Temple and Lehmann bounds for a donor with a Gaussian central cell in the s wave

In the continuum in three dimensions, H = −½∇² + V(r) in atomic units, with V(r) = −1/r − 8e^(−0.25r²). Bound the lowest level E with ℓ = 0, using N-term polynomials in r times r e^(−2r) or in r² times r e^(−1.25r²) as reduced radial functions. Errors are relative to the binding energy.

Bounds are rounded outwards (lower ones down, upper ones up), and Temple's parameter ρ is rounded down. Errors and the gap come from the printed numbers.

Temple's bound, E ≥ ⟨H⟩ − σ²/(ρ − ⟨H⟩) with σ² = ⟨H²⟩ − ⟨H⟩², follows from (H − E)(H − ρ) ≥ 0. It needs a ρ above ⟨H⟩ and no higher than the rest of this sector's spectrum. Interval arithmetic shows V ≥ −1.174 − 0.04292838/sinh²(0.66r) − 9.46168938 sech²(0.66r). That Pöschl–Teller potential, a constant plus ½[α²s(s − 1)/sinh²(αr) − α²b(b + 1) sech²(αr)] with α = 0.66, s = 0.73 and b = 6.11, adds ½[−α²(b − s − 2n)²] to that constant for n nodes. It therefore has its second level at −1.174 + ½[−(0.66·3.38)²] ≈ −3.662, so take ρ = −3.7. For reference, node counting gives −6.9158462 < E < −6.9158461. The tables give the N-term Ritz upper bound, that state's variance and Temple bound, and Lehmann's lower bound. Brackets give errors from the middle of the node count's interval.

For u = r e^(−2r), Hu/u = 1/r − 2 − 8e^(−0.25r²). ⟨1/r⟩ = 2 and ⟨e^(−0.25r²)⟩ ≈ 0.8468567, so ⟨H⟩ ≈ −6.77485. The square is 1/r² − 4/r + 4 − 16e^(−0.25r²)/r + 32e^(−0.25r²) + 64e^(−0.5r²), so ⟨H²⟩ ≈ 8.0000 − 8.0000 + 4.0000 − 29.3879 + 27.0994 + 47.2894 ≈ 49.001 and σ² ≈ 3.102. Temple subtracts 3.102/3.075 ≈ 1.009.
With u normalized and ru added, the matrices of 1, H and H² are S ≈ [[1, 0.75], [0.75, 0.75]], H ≈ [[−6.77485, −5.077], [−5.077, −4.28312]] and G ≈ [[49.0009, 32.4324], [32.4324, 28.9687]]. From the unrounded entries, Ritz's equation is λ² + 9.32673λ + 17.2885 ≈ 0. Lehmann's bound, the best Temple bound in the span, is the root below ρ of det(G − ρH − λ(H − ρS)), here λ² − 20.5567λ − 193.042 ≈ 0.
N | Ritz | its σ² | its Temple bound | Lehmann
1 | −6.77 (2.1%) | 3.102 | −7.79 (13%) | −7.79 (13%)
2 | −6.77 (2.1%) | 3.15 | −7.80 (13%) | −7.005 (1.3%)
3 | −6.8917 (0.35%) | 0.207 | −6.957 (0.60%) | −6.933 (0.25%)
4 | −6.9123 (0.051%) | 0.283 | −7.001 (1.2%) | −6.932 (0.23%)
6 | −6.91486 (0.014%) | 0.0293 | −6.9240 (0.12%) | −6.9176 (0.025%)
8 | −6.915776 (0.0010%) | 0.0124 | −6.9197 (0.056%) | −6.91643 (0.0084%)
At N = 8 (2.0 s), the Ritz state's innermost 1% of probability carries 86% of σ², and its outermost 1% carries 1%. The node count's ρ = −3.39 would take Lehmann's bound to −6.91608 (0.0034%).

For u = r e^(−1.25r²), Hu/u = −1/r + 3.75 − 3.125r² − 8e^(−0.25r²). ⟨1/r⟩ = √10/√π ≈ 1.784124, ⟨r²⟩ = 3/5 = 0.6 and ⟨e^(−0.25r²)⟩ = 10√110/121 ≈ 0.8667842, so ⟨H⟩ ≈ −6.84340. The square is 1/r² − 7.5/r + 14.0625 + 6.25r − 23.4375r² + 9.765625r⁴ + 16e^(−0.25r²)/r − 60e^(−0.25r²) + 50r²e^(−0.25r²) + 64e^(−0.5r²), so ⟨H²⟩ ≈ 5.0000 − 13.3809 + 14.0625 + 4.4603 − 14.0625 + 5.8594 + 25.9509 − 52.0071 + 23.6396 + 48.6864 ≈ 48.2086 and σ² ≈ 1.3765. Temple subtracts 1.3765/3.1434 ≈ 0.4379.
Adding r²u gives S ≈ [[1, 0.6], [0.6, 0.6]], H ≈ [[−6.8434, −4.12098], [−4.12098, −3.1844]] and G ≈ [[48.2086, 28.6222], [28.6222, 19.7095]]. From the unrounded entries, Ritz's equation is λ² + 9.77193λ + 20.0402 ≈ 0. Lehmann's is λ² + 6.62644λ − 4.39370 ≈ 0.
N | Ritz | its σ² | its Temple bound | Lehmann
1 | −6.843 (1.1%) | 1.38 | −7.29 (5.4%) | −7.29 (5.4%)
2 | −6.843 (1.1%) | 1.36 | −7.28 (5.3%) | −7.24 (4.7%)
3 | −6.8889 (0.39%) | 1.12 | −7.25 (4.8%) | −7.13 (3.1%)
4 | −6.893 (0.33%) | 1.09 | −7.24 (4.7%) | −7.12 (3.0%)
6 | −6.903 (0.19%) | 0.976 | −7.21 (4.3%) | −7.09 (2.5%)
8 | −6.9074 (0.12%) | 0.894 | −7.19 (4.0%) | −7.08 (2.4%)
At N = 8 (90 ms), the Ritz state's innermost 1% of probability carries 84% of σ², and its outermost 1% carries 1%.

With ρ = −3.7, the tables give at best −6.91643 ≤ E ≤ −6.915776, a gap of 0.0095%.